H₈⁷⁺ as a square antiprism: a lower bound from the local energy of a combination of Slater functions

An electron moves around these fixed nuclei, with positions (x, y, z) in bohr:
  1: charge 1 at (0.71, 0, 0.42)
  2: charge 1 at (0, 0.71, 0.42)
  3: charge 1 at (−0.71, 0, 0.42)
  4: charge 1 at (0, −0.71, 0.42)
  5: charge 1 at (0.5, 0.5, −0.42)
  6: charge 1 at (−0.5, 0.5, −0.42)
  7: charge 1 at (−0.5, −0.5, −0.42)
  8: charge 1 at (0.5, −0.5, −0.42)
E is the ground-state energy. In atomic units, without the constant repulsion between the nuclei, H = −∇²/2 + V, where V is the sum over the nuclei of −(charge)/(distance from the nucleus). Write Δ for ∇².
A variational calculation with many Gaussians gives E ≈ −7.3114 (computed). The task is to prove a lower bound without a basis set.

Terms that are alike share a coefficient, and are written as sums:
  Σ is over all the nuclei
  Σ_K is over the pairs (1, 2), (1, 4), (2, 3), (3, 4), (5, 6), (5, 8), (6, 7) and (7, 8), 1.0 apart
  Σ_L is over the pairs (1, 5), (1, 8), (2, 5), (2, 6), (3, 6), (3, 7), (4, 7) and (4, 8), 1.0 apart
  Σ_M is over the pairs (1, 3), (2, 4), (5, 7) and (6, 8), 1.4 apart
  Σ_T is over the triples (1, 2, 5), (1, 4, 8), (2, 3, 6), (3, 4, 7), (5, 6, 2), (5, 8, 1), (6, 7, 3) and (7, 8, 4)
  Σ_U is over the triples (1, 2, 3), (1, 4, 3), (2, 1, 4), (2, 3, 4), (5, 6, 7), (5, 8, 7), (6, 5, 8) and (6, 7, 8)
Inside a sum, a, b and d are the electron's distances from the first, second and third nucleus. So |∇a| = 1 and Δa = 2/a, and c = ∇a·∇b is the cosine of the angle between the directions to the two nuclei. Also r² = x² + y² + z².

For a positive function P, which may have cusps but no kink across a surface, the local energy of φ = P is
  W = Hφ/φ = V − ΔP/(2P).
For any state ψ, integration by parts gives ⟨ψ|H − W|ψ⟩ = ∫|∇ψ − ψ∇φ/φ|²/2 ≥ 0, so E ≥ inf W (Barta's inequality). If P is a linear combination of fixed functions, W ≥ a given bound is one linear constraint on the coefficients for each point, so the best bound comes from linear programs, and needs no integrals. Only a few constraints are active. Adding a multiple of f to P changes W at the rate ((V − W)f − Δf/2)/P. The sum of these rates, weighted by the active constraints' Lagrange multipliers, is the rate at which the best bound starts to change, so it gives the coefficient's sign. The exception is an f that outgrows P far away, as a negative coefficient would then make P negative. Limits are for ε → 0⁺. Where W diverges, the constraint is that its leading coefficient is not negative, and the rates are those of that coefficient. The rates use the printed coefficients. Multipliers and optimized values are only computed. The multipliers add up to 1, apart from those where W diverges, and negligible ones are left out. “Proved” means that P > 0 and W ≥ the bound were verified for all configurations by interval arithmetic on boxes, with 1/r as a coordinate far away, and with each pole bounded through its coefficient. Proved bounds are rounded down, and the gaps and their percentages come from the bounds and E as printed.

Far away, W tends to −k²/2 if P falls off as exp(−kr), so the bound can only approach E if k ≤ √(−2E) ≈ 3.82. Start with equal orbitals on all the nuclei, P = Σ(exp(−3.4a)). At a nucleus, W has a pole with coefficient 3.4/P minus the charge. For one nucleus of each kind:
  nucleus 1: P ≈ 1.151, coefficient 1.954
No pole is negative, and E ≥ −11.4 is proved, which leaves a gap of 4.1 to the computed E. W is lowest at (0, 0, 0), 0.82 from nuclei 1, 2, 3, 4, 5, 6, 7 and 8, which is constraint (1).

Each new term comes from a scan of simple ones, with exponents and constants sized from the variational calculation. Every candidate in turn is added, with all the coefficients roughly optimized, and is set aside if that fails or makes them very large. One of the rest is picked by how close its bound comes to the computed E, with a penalty for a long formula. The other candidates shown are sampled afterwards, favouring those that gain, but leaving out any that beat it or nearly tie. Pairs of the candidates shown are tried too, though some may be skipped. A pair is kept only if it looks clearly better than those tried that include the term picked and have no tiny coefficient. The search also tries dropping a term that it added earlier. These tries are reported only when they are adopted.

Round 1. About 70 candidates are tried for a term βf, including these:
  f = exp(−3.4√(2 + r²)), Δf = (11.56r²/(2 + r²) + 3.4r²/((2 + r²)√(2 + r²)) − 10.2/√(2 + r²)) exp(−3.4√(2 + r²)).
  f = Σ_M((a² − b²) exp(−10a) + (b² − a²) exp(−10b)), Δf = Σ_M((−60a + 20b²/a + 100a² − 100b² + 40bc) exp(−10a) + (20a²/b − 60b − 100a² + 40ac + 100b²) exp(−10b)).
  f = Σ_L((a + b) exp(−1.7a − 1.7b)), Δf = Σ_L((2/a − 3.4(a + b)/a + 2/b − 3.4(a + b)/b − 6.8(1 + c) + 5.78(1 + c)(a + b)) exp(−1.7a − 1.7b)). It outgrows P far away, so β ≥ 0.
  f = Σ(exp(−6a)), Δf = Σ((36 − 12/a) exp(−6a)).
  f = Σ_M((a² − b²) exp(−6a) + (b² − a²) exp(−6b)), Δf = Σ_M((−36a + 12b²/a + 36a² − 36b² + 24bc) exp(−6a) + (12a²/b − 36b − 36a² + 24ac + 36b²) exp(−6b)).
With all the coefficients optimized again:
  f | rate at (1) | best β | bound
  exp(−3.4√(2 + r²)) | 0.088 | 240 | −8.0
  Σ_M((a² − b²) exp(−10a) + (b² − a²) exp(−10b)) | 0.11 | no gain (meaning under about 1% of what is left to gain)
  Σ_L((a + b) exp(−1.7a − 1.7b)) | 5.4 | 6.0 | −8.4
  Σ(exp(−6a)) | −1.1 | −0.45 | −10.9
  Σ_M((a² − b²) exp(−6a) + (b² − a²) exp(−6b)) | 1.7 | 0.22 | −11.0
Keep exp(−3.4√(2 + r²)), so that P = Σ(exp(−3.4a)) + β exp(−3.4√(2 + r²)).
With β = 240, E ≥ −8.01 is proved, which leaves a gap of 0.70.
At the optimum, the active constraint is:
  (1) (0.38, 0.38, −0.17), 0.30 from nucleus 5: multiplier 1

Round 2. About 70 candidates are tried for a term γf, including these:
  f = Σ(a² exp(−10a)), Δf = Σ((6 − 60a + 100a²) exp(−10a)).
  f = Σ_U(abd exp(−1.2a − 1.2b − 1.2d)).
  f = Σ_K(exp(−5a − 5b)), Δf = Σ_K((−10/a − 10/b + 50 + 50c) exp(−5a − 5b)).
  f = Σ_M(exp(−0.68a − 2.72b) + exp(−2.72a − 0.68b)), Δf = Σ_M((−1.36/a − 5.44/b + 0.4624(17 + 8c)) exp(−0.68a − 2.72b) + (−5.44/a − 1.36/b + 0.4624(17 + 8c)) exp(−2.72a − 0.68b)).
  f = Σ_L(ab exp(−1.7a − 1.7b)), Δf = Σ_L((2a/b + 2b/a − 3.4a(2 + c) − 3.4b(2 + c) + 2c + 5.78ab(1 + c)) exp(−1.7a − 1.7b)). It outgrows P far away, so γ ≥ 0.
  f = Σ_T(exp(−1.2a − 1.2b − 1.2d)).
With all the coefficients optimized again:
  f | rate at (1) | best γ | bound
  Σ(a² exp(−10a)) | 0.024 | 7.5 | −7.86
  Σ_U(abd exp(−1.2a − 1.2b − 1.2d)) | −0.17 | −0.074 | −7.99
  Σ_K(exp(−5a − 5b)) | −0.012 | −1.2 | −7.99
  Σ_M(exp(−0.68a − 2.72b) + exp(−2.72a − 0.68b)) | 0.062 | 1.2 | −7.98
  Σ_L(ab exp(−1.7a − 1.7b)) | −0.17 | no gain
  Σ_T(exp(−1.2a − 1.2b − 1.2d)) | 0.32 | 2.4 | −7.80
Keep Σ_T(exp(−1.2a − 1.2b − 1.2d)), so that P = Σ(exp(−3.4a)) + β exp(−3.4√(2 + r²)) + γ Σ_T(exp(−1.2a − 1.2b − 1.2d)).
With γ = 2 and β = 300, E ≥ −7.81 is proved, which leaves a gap of 0.50.
At the optimum, the active constraint is:
  (1) (0.28, 0.28, −0.45), 0.31 from nucleus 5: multiplier 1

Round 3. About 70 candidates are tried for a term δf, including these:
  f = Σ_M(exp(−1.7a − 1.7b)), Δf = Σ_M((−3.4/a − 3.4/b + 5.78(1 + c)) exp(−1.7a − 1.7b)).
  f = Σ_M((a − b) exp(−3.4a) + (b − a) exp(−3.4b)), Δf = Σ_M((2/a − 2/b − 13.6 + 6.8b/a + 11.56a − 11.56b + 6.8c) exp(−3.4a) + (−2/a + 2/b − 13.6 + 6.8a/b − 11.56a + 11.56b + 6.8c) exp(−3.4b)).
  f = Σ_L(ab exp(−5a − 5b)), Δf = Σ_L((2a/b + 2b/a − 10a(2 + c) − 10b(2 + c) + 2c + 50ab(1 + c)) exp(−5a − 5b)).
  f = Σ_T((a + b + d) exp(−1.2a − 1.2b − 1.2d)).
  f = Σ_U((a + b + d) exp(−1.2a − 1.2b − 1.2d)).
  f = Σ_L((a + b)² exp(−1.7a − 1.7b)), Δf = Σ_L((4(a + b)/a − 3.4(a + b)²/a + 4(a + b)/b − 3.4(a + b)²/b + 4(1 + c) − 13.6(1 + c)(a + b) + 5.78(1 + c)(a + b)²) exp(−1.7a − 1.7b)). It outgrows P far away, so δ ≥ 0.
With all the coefficients optimized again:
  f | rate at (1) | best δ | bound
  Σ_M(exp(−1.7a − 1.7b)) | 0.12 | 6.1 | −7.45
  Σ_M((a − b) exp(−3.4a) + (b − a) exp(−3.4b)) | 0.64 | 0.33 | −7.52
  Σ_L(ab exp(−5a − 5b)) | −0.00071 | −130 | −7.74
  Σ_T((a + b + d) exp(−1.2a − 1.2b − 1.2d)) | −0.046 | −1.1 | −7.72
  Σ_U((a + b + d) exp(−1.2a − 1.2b − 1.2d)) | 0.10 | 2.1 | −7.71
  Σ_L((a + b)² exp(−1.7a − 1.7b)) | −0.26 | no gain
Keep Σ_M(exp(−1.7a − 1.7b)), so that P = Σ(exp(−3.4a)) + β exp(−3.4√(2 + r²)) + γ Σ_T(exp(−1.2a − 1.2b − 1.2d)) + δ Σ_M(exp(−1.7a − 1.7b)).
With δ = 6, γ = 5 and β = 360, E ≥ −7.458 is proved, which leaves a gap of 0.15.
At the optimum, the active constraints are:
  (1) (0.3, 0.3, −0.2), 0.36 from nucleus 5: multiplier 0.52
  (2) (0.4, 0.7, −0.6), 0.29 from nucleus 5: multiplier 0.32
  (3) (0.2, 0.2, −0.1), 0.53 from nucleus 5: multiplier 0.16

Round 4. So far k = 3.4. Try other values in P = Σ(exp(−ka)) + β exp(−k√(2 + r²)) + γ Σ_T(exp(−ka/3 − kb/3 − kd/3)) + δ Σ_M(exp(−0.5ka − 0.5kb)), with k/3 rounded up to two digits, optimizing the coefficients for each:
  k = 2.7: −7.979
  k = 3: −7.740
  k = 3.3: set aside (meaning that the optimization failed, or made a coefficient far larger)
  k = 3.4: −7.454
  k = 3.5: set aside
  k = 3.8: set aside
So k stays at 3.4.

Round 5. About 70 candidates are tried for a term ηf, including these:
  f = Σ_L(ab exp(−3a − 3b)), Δf = Σ_L((2a/b + 2b/a − 6a(2 + c) − 6b(2 + c) + 2c + 18ab(1 + c)) exp(−3a − 3b)).
  f = Σ_K(exp(−5a − 5b)).
  f = Σ_K(ab exp(−3a − 3b)), Δf = Σ_K((2a/b + 2b/a − 6a(2 + c) − 6b(2 + c) + 2c + 18ab(1 + c)) exp(−3a − 3b)).
  f = Σ_K(exp(−1.7a − 1.7b)), Δf = Σ_K((−3.4/a − 3.4/b + 5.78(1 + c)) exp(−1.7a − 1.7b)).
  f = Σ_M((a² − b²) exp(−10a) + (b² − a²) exp(−10b)).
  f = exp(−6√(0.5 + r²)), Δf = (36r²/(0.5 + r²) + 6r²/((0.5 + r²)√(0.5 + r²)) − 18/√(0.5 + r²)) exp(−6√(0.5 + r²)).
  f = Σ(a² exp(−10a)).
With all the coefficients optimized again:
  f | rates at (1), (2), (3) | weighted sum | best η | bound
  Σ_L(ab exp(−3a − 3b)) | 0.0033, 0.0033, 0.0029 | 0.0032 | 3.4 | −7.446
  Σ_K(exp(−5a − 5b)) | −0.0036, −0.0065, −0.0069 | −0.0051 | −1.3 | −7.449
  Σ_K(ab exp(−3a − 3b)) | 0.00096, 0.0063, 0.00048 | 0.0026 | 2.1 | −7.450
  Σ_K(exp(−1.7a − 1.7b)) | −0.035, 0.094, −0.095 | −0.0033 | no gain
  Σ_M((a² − b²) exp(−10a) + (b² − a²) exp(−10b)) | 0.25, 0.59, 0.046 | 0.33 | 0.047 | −7.439
  exp(−6√(0.5 + r²)) | 0.0014, −0.0017, 0.0092 | 0.0017 | 11 | −7.446
  Σ(a² exp(−10a)) | 0.0020, 0.026, −0.0045 | 0.0086 | 4.4 | −7.425
Keep Σ(a² exp(−10a)), so that P = Σ(exp(−3.4a)) + β exp(−3.4√(2 + r²)) + γ Σ_T(exp(−1.2a − 1.2b − 1.2d)) + δ Σ_M(exp(−1.7a − 1.7b)) + η Σ(a² exp(−10a)).
With η = 4.4, δ = 7, γ = 5.7 and β = 430, E ≥ −7.428 is proved, which leaves a gap of 0.12.
At the optimum, the active constraints are:
  (1) (0.27, 0.27, −0.16), 0.42 from nucleus 5: multiplier 0.78
  (2) (0.75, 0.4, −0.63), 0.34 from nucleus 5: multiplier 0.17
  (3) (0.48, 0.48, −0.52), 0.10 from nucleus 5: multiplier 0.05

Round 6. About 60 candidates are tried for a term ζf, including these:
  f = z² exp(−6√(0.5 + r²)), Δf = (2 + 36r²z²/(0.5 + r²) + 6r²z²/((0.5 + r²)√(0.5 + r²)) − 42z²/√(0.5 + r²)) exp(−6√(0.5 + r²)).
  f = Σ_M(exp(−3.4b)/(1 + a) + exp(−3.4a)/(1 + b)), Δf = Σ_M((−6.8/(a(1 + b)) + 11.56/(1 + b) − 2/(b(1 + b)²) + 6.8c/(1 + b)² + 2/(1 + b)³) exp(−3.4a) + (−6.8/(b(1 + a)) + 11.56/(1 + a) − 2/(a(1 + a)²) + 6.8c/(1 + a)² + 2/(1 + a)³) exp(−3.4b)).
  f = Σ_M(exp(−5a − 5b)), Δf = Σ_M((−10/a − 10/b + 50 + 50c) exp(−5a − 5b)).
  f = Σ(a exp(−3.4a)), Δf = Σ((2/a − 13.6 + 11.56a) exp(−3.4a)). It outgrows P far away, so ζ ≥ 0.
With all the coefficients optimized again:
  f | rates at (1), (2), (3) | weighted sum | best ζ | bound
  z² exp(−6√(0.5 + r²)) | −0.00056, −0.000057, −0.00037 | −0.00046 | −83 | −7.407
  Σ_M(exp(−3.4b)/(1 + a) + exp(−3.4a)/(1 + b)) | −0.0649, 0.0674, 1.03 | 0.012 | 43 | −7.420
  Σ_M(exp(−5a − 5b)) | −0.00016, −0.00067, 0.0025 | −0.00011 | no gain
  Σ(a exp(−3.4a)) | −0.039, 0.13, −0.88 | −0.052 | no gain
Keep z² exp(−6√(0.5 + r²)), so that P = Σ(exp(−3.4a)) + β exp(−3.4√(2 + r²)) + γ Σ_T(exp(−1.2a − 1.2b − 1.2d)) + δ Σ_M(exp(−1.7a − 1.7b)) + η Σ(a² exp(−10a)) + ζz² exp(−6√(0.5 + r²)).
With ζ = −80, η = 7, δ = 7.6, γ = 5 and β = 408, E ≥ −7.409 is proved, which leaves a gap of 0.098.

So far, P = Σ(exp(−3.4a)) + 408 exp(−3.4√(2 + r²)) + 5 Σ_T(exp(−1.2a − 1.2b − 1.2d)) + 7.6 Σ_M(exp(−1.7a − 1.7b)) + 7 Σ(a² exp(−10a)) − 80z² exp(−6√(0.5 + r²))
gives E ≥ −7.409. The gap is 1.3% of the binding energy, −E.

The search went further. Those steps are left out, as each gained little or was not proved, but they did lead to a better bound. The best one proved is E ≥ −7.397, which leaves a gap of 0.086, and comes from
  P = Σ(exp(−3.4a)) + 359 exp(−3.4√(2 + r²)) + 6 Σ_T(exp(−1.2a − 1.2b − 1.2d)) + 8.3 Σ_M(exp(−1.7a − 1.7b)) + 5 Σ(a² exp(−10a)) − 110z² exp(−6√(0.5 + r²)) − 1.4 Σ_L(exp(−3a − 3b)).